Forces and potentials from energy bounds for ¹Ag, ³B₃u and ¹B₃u in He₄⁶⁺ (R × 2R rectangle, R = 1.25 bohr)

Two electrons move in the continuum around fixed nuclei: He(1), He(2), He(3) and He(4) go round a rectangle, whose side He(1)–He(2) is R and whose side He(2)–He(3) is 2R, where R = 1.25. In atomic units Ĥ = h₁ + h₂ + 1/r₁₂, with h = −∇²/2 − 2/r_He(1) − 2/r_He(2) − 2/r_He(3) − 2/r_He(4). Energies omit the nuclear repulsion, 2·4/1.25 + 2·4/2.5 + 2·4/2.795 ≈ 12.462. The point group is D2h, with He(1) at (−1.25, −0.63, 0), He(2) at (−1.25, 0.63, 0), He(3) at (1.25, 0.63, 0) and He(4) at (1.25, −0.63, 0). In each of the sectors ¹Ag (totally symmetric), ³B₃u (transforming like x) and ¹B₃u, the levels are E₀ ≤ E₁ ≤ …, with each multiplet counted once. What does an enclosure of E₀ prove about the exact state?

Bounds are rounded outwards (lower ones and ρ down, upper ones up), and the factor 2λ + 2c − s is rounded up. Relative widths come from the printed numbers.

Certified lower bounds on the levels of h include −5.615 (1ag), −5.448 (1b₃u), −4.364 (1b₂u), −4.195 (1b₁g) and −3.490 (2ag). Their sums bound the levels of Ĥ, as the repulsion is positive. Bazley's projection, 1/r₁₂ ≥ (Q r₁₂ Q)⁻¹ with Q spanned by the pairs of 26 orbitals, restores part of it:

sector | some low configurations without repulsion | Bazley's E₀ ≥ | Bazley's E₁ ≥
¹Ag | (1ag)² −11.230, (1b₃u)² −10.896, 1ag 2ag −9.105 | −10.694 | −10.029
³B₃u | 1ag 1b₃u −11.063, 1b₃u 2ag −8.938, 1b₂u 1b₁g −8.559 | −10.654 | −8.390
¹B₃u | 1ag 1b₃u −11.063, 1b₃u 2ag −8.938, 1b₂u 1b₁g −8.559 | −10.075 | −8.326

A normalized ψ of K correlated Gaussians has λ = ⟨Ĥ⟩ and r = (Ĥ − λ)ψ. Even with half its kinetic energy, h is certified to stay above −8.8. So with T the electrons' kinetic energy and any s > 0, Ĥ + c ≥ (T + s)/2 for c = 17.6 + s/2. Given ρ ≤ E₁ and μ ≥ ⟨r|(Ĥ + c)⁻¹|r⟩, the weighted Temple inequality bounds λ − E₀ by ε = μ(ρ + c)/(ρ − λ). Where Bazley's bound on E₀ is closer, ε is the distance to that. The part χ of ψ orthogonal to the exact state lies above ρ and has ⟨χ|Ĥ − E₀|χ⟩ ≤ ε, so ‖χ‖² ≤ b = ε/(ρ − λ) and ⟨χ|T|χ⟩ ≤ τ = 2ε + (2λ + 2c − s)b. By hydrogen's inequality ⟨χ|1/r|χ⟩ ≤ ‖χ‖‖∇χ‖, its 1/r₁₂ is at most √(bτ), and its Σ1/r over both electrons twice that. For an operator A ≥ 0, √⟨A⟩ obeys the triangle inequality, so the exact mean lies between the two values (√⟨ψ|A|ψ⟩ ± √⟨χ|A|χ⟩)², once the larger is divided by 1 − b. Each step is rounded outwards, with μ covering the rounding of λ, and each ± has one more unit in its last digit for the rounding of the root before it.

¹Ag has ρ = −10.029, s = 2 and c = 18.6. Some smaller bases give:

K | λ | μ | ε | b | τ | √(T in ψ) ± √τ | exact T
16 | −10.6844 | 0.00758 | 0.0096 | 0.0147 | 0.223 | 1.987 ± 0.474 | [2.2, 6.2]
32 | −10.6869 | 0.00109 | 0.0071 | 0.0108 | 0.164 | 1.986 ± 0.406 | [2.4, 5.8]
64 | −10.68735 | 0.000125 | 0.00163 | 0.00248 | 0.0376 | 1.986 ± 0.195 | [3.2, 4.8]

At K = 128 (40 s), λ = −10.687391 and μ = 1.26×10⁻⁵. Rounding up, ε = 0.000165, b = 0.000165/0.658391 = 0.000251, τ = 2·0.000165 + 13.83·0.000251 = 0.00381 and √(bτ) = 0.000978.

A | mean in ψ | its root ± √(bound in χ) | exact mean | relative width
T | 3.94611 | 1.9865 ± 0.0619 | [3.70, 4.20] | 13%
1/r₁₂ | 0.44132 | 0.6643 ± 0.0314 | [0.400, 0.485] | 19%
Σ1/r_He(1) | 1.88435 | 1.3727 ± 0.0444 | [1.76, 2.01] | 13%

³B₃u has ρ = −8.39, s = 5 and c = 20.1. Some smaller bases give:

K | λ | μ | ε | b | τ | √(T in ψ) ± √τ | exact T
32 | −10.65082 | 0.000318 | 0.00165 | 0.000730 | 0.0135 | 2.040 ± 0.118 | [3.69, 4.67]
64 | −10.650953 | 3.58×10⁻⁵ | 0.000186 | 8.23×10⁻⁵ | 0.00152 | 2.0399 ± 0.0391 | [4.00, 4.33]
128 | −10.6509670 | 4.67×10⁻⁶ | 0.0000242 | 1.08×10⁻⁵ | 0.000199 | 2.0399 ± 0.0143 | [4.10, 4.22]

At K = 256 (140 s), λ = −10.65096855 and μ = 6.85×10⁻⁷. Rounding up, ε = 0.00000355, b = 0.00000355/2.26096855 = 1.58×10⁻⁶, τ = 2·0.00000355 + 13.90·1.58×10⁻⁶ = 2.91×10⁻⁵ and √(bτ) = 6.79×10⁻⁶.

A | mean in ψ | its root ± √(bound in χ) | exact mean | relative width
T | 4.161112 | 2.03988 ± 0.00541 | [4.139, 4.184] | 1.1%
1/r₁₂ | 0.406338 | 0.63745 ± 0.00262 | [0.4030, 0.4097] | 1.6%
Σ1/r_He(1) | 1.902302 | 1.37924 ± 0.00370 | [1.892, 1.913] | 1.1%

¹B₃u has ρ = −8.326, s = 5 and c = 20.1. Some smaller bases give:

K | λ | μ | ε | b | τ | √(T in ψ) ± √τ | exact T
16 | −9.9936 | 0.00462 | 0.0327 | 0.0197 | 0.366 | 1.933 ± 0.606 | [1.7, 6.6]
32 | −9.99558 | 0.000792 | 0.00559 | 0.00335 | 0.0622 | 1.934 ± 0.251 | [2.8, 4.8]
64 | −9.995897 | 0.000104 | 0.000734 | 0.000440 | 0.00817 | 1.9342 ± 0.0905 | [3.39, 4.11]

At K = 128 (41 s), λ = −9.9959379 and μ = 1.15×10⁻⁵. Rounding up, ε = 0.0000811, b = 0.0000811/1.6699379 = 4.86×10⁻⁵, τ = 2·0.0000811 + 15.21·4.86×10⁻⁵ = 0.000902 and √(bτ) = 0.000210.

A | mean in ψ | its root ± √(bound in χ) | exact mean | relative width
T | 3.74102 | 1.9342 ± 0.0302 | [3.62, 3.86] | 6.4%
1/r₁₂ | 0.97337 | 0.9866 ± 0.0146 | [0.944, 1.003] | 6.1%
Σ1/r_He(1) | 1.83879 | 1.3560 ± 0.0206 | [1.78, 1.90] | 6.5%

The total energy E is E₀ ∈ [λ − ε, λ] plus the centres' own [12.4621, 12.4622]. The virial theorem gives the force on a uniform stretch, −R dE/dR = E + ⟨T⟩:

state | E | E + ⟨T⟩ | dE/dR | the frame tends to
¹Ag | [1.7745, 1.7749] | [5.4745, 5.9749] | [−4.78, −4.37] | expand
³B₃u | [1.8111, 1.8113] | [5.9501, 5.9953] | [−4.797, −4.760] | expand
¹B₃u | [2.4660, 2.4663] | [6.0860, 6.3263] | [−5.07, −4.86] | expand

The exact means are ordered (with chains of overlapping ones in braces) as follows.
T: {¹B₃u, ¹Ag, ³B₃u}, where ¹B₃u lies below ³B₃u
1/r₁₂: {¹Ag, ³B₃u} < ¹B₃u
Σ1/r_He(1): {¹Ag, ¹B₃u, ³B₃u}